Glauber dynamics of the three-state Potts model on the square lattice

Every site of the square lattice (each site has 4 neighbours) has a colour a, b or c. A configuration's weight has a factor 3/5 per bond with equal colours. At rate 1 each site is redrawn given the rest. Bound the generator's least nonzero decay rate Δ, for all large periodic systems whose sides are multiples of 6 cells.

All bounds and ranges are rounded outwards (lower limits down, upper ones up). The percentage width comes from the printed bounds.

Dobrushin's bound. A one-site difference between two coupled copies heals at rate 1. It spreads to a neighbour no faster than its influence, the total variation by which it changes that neighbour's law. So Δ ≥ 1 − Σ influence. Throughout, outside neighbours are treated as independent, even if shared or adjacent, which only adds cases. A site's law, as one neighbour (the partner) changes, with one row for each value of its odds, up to symmetry:
other neighbours | odds a:b:c without the partner | odds if the partner is a, b, c | influence
abc | 1:1:1 | 3:5:5, 5:3:5, 5:5:3 | 2/13
aab | 9:15:25 | 27:75:125, 9:9:25, 3:5:5 | 110/559
aaa | 27:125:125 | 81:625:625, 27:75:125, 27:125:75 | 50/227
Here 1 − (4·50/227) gives Δ ≥ 27/227.

Pairs. Minus the generator is a sum H of projectors hₓ = 1 − (conditional average over site x), which commute unless adjacent, so H² ≥ H + Σ{h,h′} over bonds. Also {h,h′} ≥ −c(h + h′), with c the two sites' maximal correlation given the rest. The largest distinct values:
their odds without each other | joint weights | c²
27:125:125, 27:125:125 | [[2187,16875,16875], [16875,46875,78125], [16875,78125,46875]] | 2500/51529
So the largest c equals the largest influence, and this gains nothing on Dobrushin.

The coefficient of h may depend on the other sites, which h leaves alone. An exact check shows {h,h′} + ah + a′h′ ≥ 0 with these a, listed by the site's odds without its partner, for partner a, b, c:
27:125:125 → 0.19, 0.24, 0.24; 125:27:125 → 0.24, 0.19, 0.24; 125:125:27 → 0.24, 0.24, 0.19; 9:15:25 → 0.17, 0.19, 0.21; 9:25:15 → 0.17, 0.21, 0.19; 15:9:25 → 0.19, 0.17, 0.21; 15:25:9 → 0.19, 0.21, 0.17; 25:9:15 → 0.21, 0.17, 0.19; 25:15:9 → 0.21, 0.19, 0.17; 1:1:1 → 0.16, 0.16, 0.16
Over its bonds, a site's a add up, for example, to 0.24 + 3·0.17 = 0.75 amid aaab; 2·0.19 + 2·0.19 = 0.76 amid aabb; 0.21 + 0.21 + 2·0.16 = 0.74 amid aabc; 2·0.19 + 2·0.19 = 0.76 amid aacc; 0.21 + 0.21 + 2·0.16 = 0.74 amid abbc; 0.21 + 0.21 + 2·0.16 = 0.74 amid abcc; 2·0.19 + 2·0.19 = 0.76 amid bbcc. The largest possible sum is 0.76, so Δ ≥ 0.24.

Clusters. A semidefinite program shares the products in H² among the bonds and the connected sets of k sites, so that each set's Σb{h,h′} + Σah is ≥ 0 for every boundary. Then Δ ≥ 1 − Σa, summed over the sets that contain a site.
k | shapes | boundary cases | Δ ≥ (each a constant) | Δ ≥ (each a depends on the neighbours) | unknowns in the latter | seconds
2 | 1 | 55 | 0.118 | 0.269 | 30 | 0.1
3 | 1 | 385 | 0.182 | 0.299 | 98 | 7
Without the positive products of non-neighbours, k = 3 gives 0.292.

Upper bound. Δ ≤ ⟨H²⟩/⟨H⟩ for any test function. Take Σεₓuₓ, with u = 1, 0, 0 on a, b, c and ε alternating in sign. With dₓ = hₓuₓ, the ratio is 1 + 2Σ_bonds Re(ε*ε′)⟨dd′⟩/Σ_sites |ε|²⟨d²⟩. Each average lies between its extremes over all boundary conditions of a surrounding patch:
patch | ⟨d²⟩ | ⟨dd′⟩ | Δ ≤
8 sites (0.07 s) | 0.171 to 0.231 | 0.023 to 0.0368 | 0.602
10 sites (0.2 s) | 0.177 to 0.223 | 0.0238 to 0.0351 | 0.574
12 sites (1 s) | 0.179 to 0.217 | 0.0247 to 0.0336 | 0.545
Per cell, the last is 1 + (−4·0.0247)/(0.217). So 0.299 ≤ Δ ≤ 0.545, a width of 45% of the upper bound.